Weighted clusters for the transverse-field Ising antiferromagnet on a planar tiling (3⁸; 3².4; 3².4.3².4.3².4.3².4), J = (1, 1, 1), h = 0.8

Spins 1/2 with Pauli matrices X, Y, Z sit on an infinite planar tiling with the polygons (3⁸; 3².4; 3².4.3².4.3².4.3².4) around its vertices. Its 2D cell has six sites (A, B, C1 to C4), and B(1,0) is B shifted by (1,0) cells. Each cell's 16 bonds form three symmetry classes:
class 1, J₁ = 1: A–B, A–B(1,0), A–B(0,−1), A–B(1,−1) (making a connected net)
class 2, J₂ = 1: A–C1, A–C1(1,0), A–C2, A–C2(1,0), A–C3, A–C3(0,−1), A–C4, A–C4(0,−1) (making a connected net)
class 3, J₃ = 1: B–C1(0,1), B–C2, B–C3, B–C4(−1,0) (making four-arm stars)
H = Σ J ZᵢZⱼ − h Σ Xᵢ counts each bond once, with h = 0.8. Bound the ground-state energy per site, e.

Bounds are rounded outwards (lower ones down, upper ones up). Gaps and percentages come from the printed numbers.

Let z₁, z₂, z₃ be the means of ⟨ZZ⟩ over each class and x(A), x(B), x(C) those of ⟨X⟩ over each letter's sites. Then e = (2/3)z₁ + (4/3)z₂ + (2/3)z₃ − (2/15)x(A) − (2/15)x(B) − (8/15)x(C). A site's X term anticommutes with its half of its bonds, of norm 6 at an A site, 4 at a B site and 1.5 at a C site. Their squares add, so e ≥ −(1/6)√(0.8² + 6²) − (1/6)√(0.8² + 4²) − (2/3)√(0.8² + 1.5²) ≥ −2.8221.

Any state bounds e from above. These repeat a unit along the given cell vectors, perhaps with commuting or disjoint gates on top, so that interval arithmetic can evaluate them on the infinite lattice.
optimized unit | repeated by | e ≤
six unentangled spins | (1,0) (0,1) | −1.5880
six spins with 16 commuting gates exp(−iθSᶻSᶻ), one a bond, in local axes | (1,0) (0,1) | −1.6063
one 16-site and one 8-site cluster | (2,0) (1,−2) | −1.6042
one 16-site and two 1-site clusters joined by three 4-site gates | (1,1) (1,−2) | −1.6067

For Anderson's cluster bound, spread one cell's total couplings, 4 for z₁, 8 for z₂, 4 for z₃, −0.8 for x(A), −0.8 for x(B) and −3.2 for x(C), over the matching terms in a cluster, to make an operator W. Averaged over its symmetry copies, ⟨W⟩ = 6e in the ground state, so e ≥ λ/6 for its lowest eigenvalue λ. The weights can be tuned, and other terms added with weights that cancel over equivalent places, since neither changes that average. These are six of 50 clusters tried with tuned weights, each the best trade-off of bound and simplicity in its size range, except III, picked as a weaker contrast:
I, a triangle with two of its 15 neighbours: A, B, C3, C2, A(0,1)
II, B with five of its eight neighbours: B, A, C2, C3, A(−1,0), A(0,1)
III, B with six of its eight neighbours: B, C2, C3, A(−1,0), A(0,1), C1(0,1), C4(−1,0)
IV, B with its eight neighbours: B, C2, C3, C1(0,1), C4(−1,0), A, A(−1,0), A(0,1), A(−1,1)
V, B with its eight neighbours and one further site: B, A, C2, C3, A(−1,0), A(0,1), A(−1,1), C1(0,1), C4(−1,0), B(−1,1)
VI, C1 with its three neighbours and nine further sites: C1, B(0,−1), A, A(−1,0), C2, B, C2(0,−1), C3(0,−1), C4(−1,−1), A(0,−1), A(−1,−1), C4, C3(−1,0)

The table has certified lower bounds on e, with the number of free weights in brackets. The gap is from a row's best bound to the best trial state's energy, relative to that energy's magnitude, 1.6067.
cluster | sites | bonds by class | equal weights | tuned weights | added pair terms | added three-site terms | gap | seconds
I | 5 | 2+3+2 | −1.6524 | −1.6152 (6) | −1.6152 (14) | −1.6152 (36) | 0.53% | 0.1
II | 6 | 3+4+2 | −1.6144 | −1.6124 (3) | −1.6117 (7) | −1.6116 (18) | 0.30% | 0.2
III | 7 | 2+4+4 | −1.6284 | none free | −1.6111 (3) | −1.6105 (10) | 0.24% | 0.3
IV | 9 | 4+8+4 | −1.6083 | none free | none free | none free | 0.10% | <0.1
V | 10 | 5+8+4 | −1.7191 | −1.6083 (11) | −1.6077 (46) | not run | 0.062% | 4
VI | 13 | 6+12+5 | −1.6806 | −1.6078 (16) | −1.6073 (69) | not run | 0.037% | 73
On VI, tuned weights close 99% of the gap from −1.6806 and added pair terms 0.68%.

Number the sites of II from 1 to 6. Each row's terms share its weight evenly.
for | terms | equal weight | mean in a ground state of that W | tuned weight
z₁ | 1–2 | 4/3 | −0.367 | 2.4
z₁ | 1–5, 1–6 | 8/3 | −0.378 | 1.6
z₂ | 2–3, 2–4 | 4 | −0.839 | 5
z₂ | 3–5, 4–6 | 4 | −0.827 | 3
z₃ | 1–3, 1–4 | 4 | 0.241 | 4
x(A) | 2 | −4/15 | 0.109 | −0.5
x(A) | 5, 6 | −8/15 | 0.208 | −0.3
x(B) | 1 | −0.8 | 0.891 | −0.8
x(C) | 3, 4 | −3.2 | 0.511 | −3.2
Equal weights let z₂ be −0.839 on 2–3 but −0.827 on the equivalent 3–5. Tuning gives these two terms the weights 2.5 and 1.5, and both means become −0.836 in a mixture of the tuned W's lowest states. With these rounded weights, interval Cholesky factorization proves W ≥ −9.6740, so e ≥ −1.6124.

That optimum still tells apart operators that the lattice makes equivalent. Added terms equalize the set below, the best of up to four tried, using one of the four further free weights.
added terms | mean beforehand | weight
Y₁Y₂ | 0.059 | 0.32
Y₁Y₅, Y₁Y₆ | 0.046 | −0.32
The nine earlier weights are now 4.77, −0.77, 6.18, 1.82, 4, −0.67, −0.13, −0.8, −3.2. With this rounding, W ≥ −9.6719, so e ≥ −1.6120, a gain of 0.0004. The table's −1.6117 comes from a separate certificate, with all seven free weights tuned to seven decimals.

The best lower bound is the table's entry for VI with added pair terms, whose certificate isn't printed. So −1.6073 ≤ e ≤ −1.6067.

Reusing cluster IV, without added terms, at other values of h gives these bounds, beside some of its uncertified means:
h | e ≥ | x(A) | x(B) | x(C)
0.2 | −1.3761 | 0.03 | 0.99 | 0.14
0.4 | −1.4370 | 0.06 | 0.95 | 0.27
0.6 | −1.5150 | 0.09 | 0.91 | 0.39
1 | −1.7151 | 0.17 | 0.84 | 0.60
1.2 | −1.8339 | 0.22 | 0.82 | 0.67
1.6 | −2.1027 | 0.38 | 0.81 | 0.78
Used as a trial state at another h, the original ground state has energy e + (−(1/6)x(A) − (1/6)x(B) − (2/3)x(C))(h − 0.8), which can't be below that row's bound. Since e ≤ −1.6067, h = 1 gives (1/6)x(A) + (1/6)x(B) + (2/3)x(C) ≤ (−1.7151 + 1.6067)/(−0.2) ≤ 0.542 and h = 0.6 gives (1/6)x(A) + (1/6)x(B) + (2/3)x(C) ≥ (−1.5150 + 1.6067)/0.2 ≥ 0.458.